Anticommutation bounds for Ising bonds with mixed axes on an elongated hexagonal pyramid

With Pauli matrices X, Y, Z on 13 sites, H is the sum of
XᵢXⱼ on i–j = 1–6, 1–7, 1–13, 2–3, 2–8, 2–13, 3–9, 3–13, 4–5, 4–10, 4–13, 5–11, 5–13, 6–12, 6–13
ZᵢZⱼ on i–j = 7–8, 9–10, 11–12
YᵢYⱼ on i–j = 1–2, 3–4, 5–6, 7–12, 8–9, 10–11
Bound its lowest eigenvalue E₀.

Bounds, including those on the stars' eigenvalues, are rounded outwards (lower ones down, upper ones up). Percentages come from the printed bounds.

The 24 terms alone give E₀ ≥ −24×1 = −24. If strings P anticommute in pairs, (Σ cP)² = Σ c². Split H into such groups, and add up their minima:
  X₁X₁₃ + Y₁Y₂ ≥ −√2
  X₂X₈ + Z₇Z₈ + Y₈Y₉ ≥ −√3
  X₃X₁₃ + Y₃Y₄ ≥ −√2
  X₄X₁₀ + Z₉Z₁₀ + Y₁₀Y₁₁ ≥ −√3
  X₅X₁₃ + Y₅Y₆ ≥ −√2
  X₆X₁₂ + Z₁₁Z₁₂ + Y₇Y₁₂ ≥ −√3
  the 9 terms left, one by one, ≥ −9
So E₀ ≥ −9×1 − 3×√2 − 3×√3 ≥ −18.439.

Halving some terms between two groups does better:
  X₁X₆ ≥ −1
  X₁X₇ + 0.5Z₇Z₈ + 0.5Y₇Y₁₂ ≥ −√1.5
  X₁X₁₃ ≥ −1
  X₂X₃ + 0.5Y₁Y₂ ≥ −√1.25
  X₂X₈ + 0.5Z₇Z₈ + 0.5Y₈Y₉ ≥ −√1.5
  X₂X₁₃ + 0.5Y₁Y₂ ≥ −√1.25
  X₃X₉ + 0.5Z₉Z₁₀ + 0.5Y₈Y₉ ≥ −√1.5
  X₃X₁₃ ≥ −1
  X₄X₅ + 0.5Y₃Y₄ ≥ −√1.25
  X₄X₁₀ + 0.5Z₉Z₁₀ + 0.5Y₁₀Y₁₁ ≥ −√1.5
  X₄X₁₃ + 0.5Y₃Y₄ ≥ −√1.25
  X₅X₁₁ + 0.5Z₁₁Z₁₂ + 0.5Y₁₀Y₁₁ ≥ −√1.5
  X₅X₁₃ + 0.5Y₅Y₆ ≥ −√1.25
  X₆X₁₂ + 0.5Z₁₁Z₁₂ + 0.5Y₇Y₁₂ ≥ −√1.5
  X₆X₁₃ + 0.5Y₅Y₆ ≥ −√1.25
So E₀ ≥ −3×1 − 6×√1.5 − 6×√1.25 ≥ −17.057.

Or split H into stars, each with half of each of one site's bonds. Their lowest eigenvalues are at least −1.582 for {1…6}, −0.867 for {7…12} and −3 for {13}, so E₀ ≥ −17.694.

From above, take a stabilizer state with X₁X₇ = X₁X₁₃ = X₂X₃ = X₂X₈ = X₃X₉ = X₃X₁₃ = X₄X₁₀ = X₄X₁₃ = Z₁₁Z₁₂ = Y₅Y₆ = −1. Then X₂X₁₃ = X₂X₃·X₃X₁₃ = +1 (frustrated). The other 13 terms average 0, as each anticommutes with one of these (X₁X₆ with Y₅Y₆, X₄X₅ with Y₅Y₆, X₅X₁₁ with Z₁₁Z₁₂, X₅X₁₃ with Y₅Y₆, X₆X₁₂ with Z₁₁Z₁₂, X₆X₁₃ with Y₅Y₆, Z₇Z₈ with X₁X₇, Z₉Z₁₀ with X₃X₉, …). So E₀ ≤ −10×1 + 1 = −9.

A Lanczos vector on 8192 states certifies E₀ ≤ −11.49273. Relative to that upper bound, the groups are 48% off, the stars 54% and the stabilizer state 22%. A moment bound minimizes ⟨H⟩ requiring only ⟨O†O⟩ ≥ 0, for O in the span of 1 and:
  the 39 single Paulis (26 moments after symmetry): E₀ ≥ −19.501, 70% off
  the 24 terms, knowing only which anticommute (Lovász): E₀ ≥ −16.836, 46% off
  the terms, with their true products (52 moments): E₀ ≥ −12.406, 7.9% off
  + all strings on a site or bond (222 moments, 0.1 s): E₀ ≥ −12.192, 6.1% off
  + products of touching terms (398 moments, 0.4 s): E₀ ≥ −11.620, 1.1% off
  + products of any two terms (1533 moments, 13 s): E₀ ≥ −11.534, 0.36% off

Uncertified means of each type of term:
term | Lovász | last relaxation | a ground state
XX | −0.896 | −0.474 | −0.482
ZZ | −0.408 | −0.528 | −0.522
YY | −0.362 | −0.473 | −0.451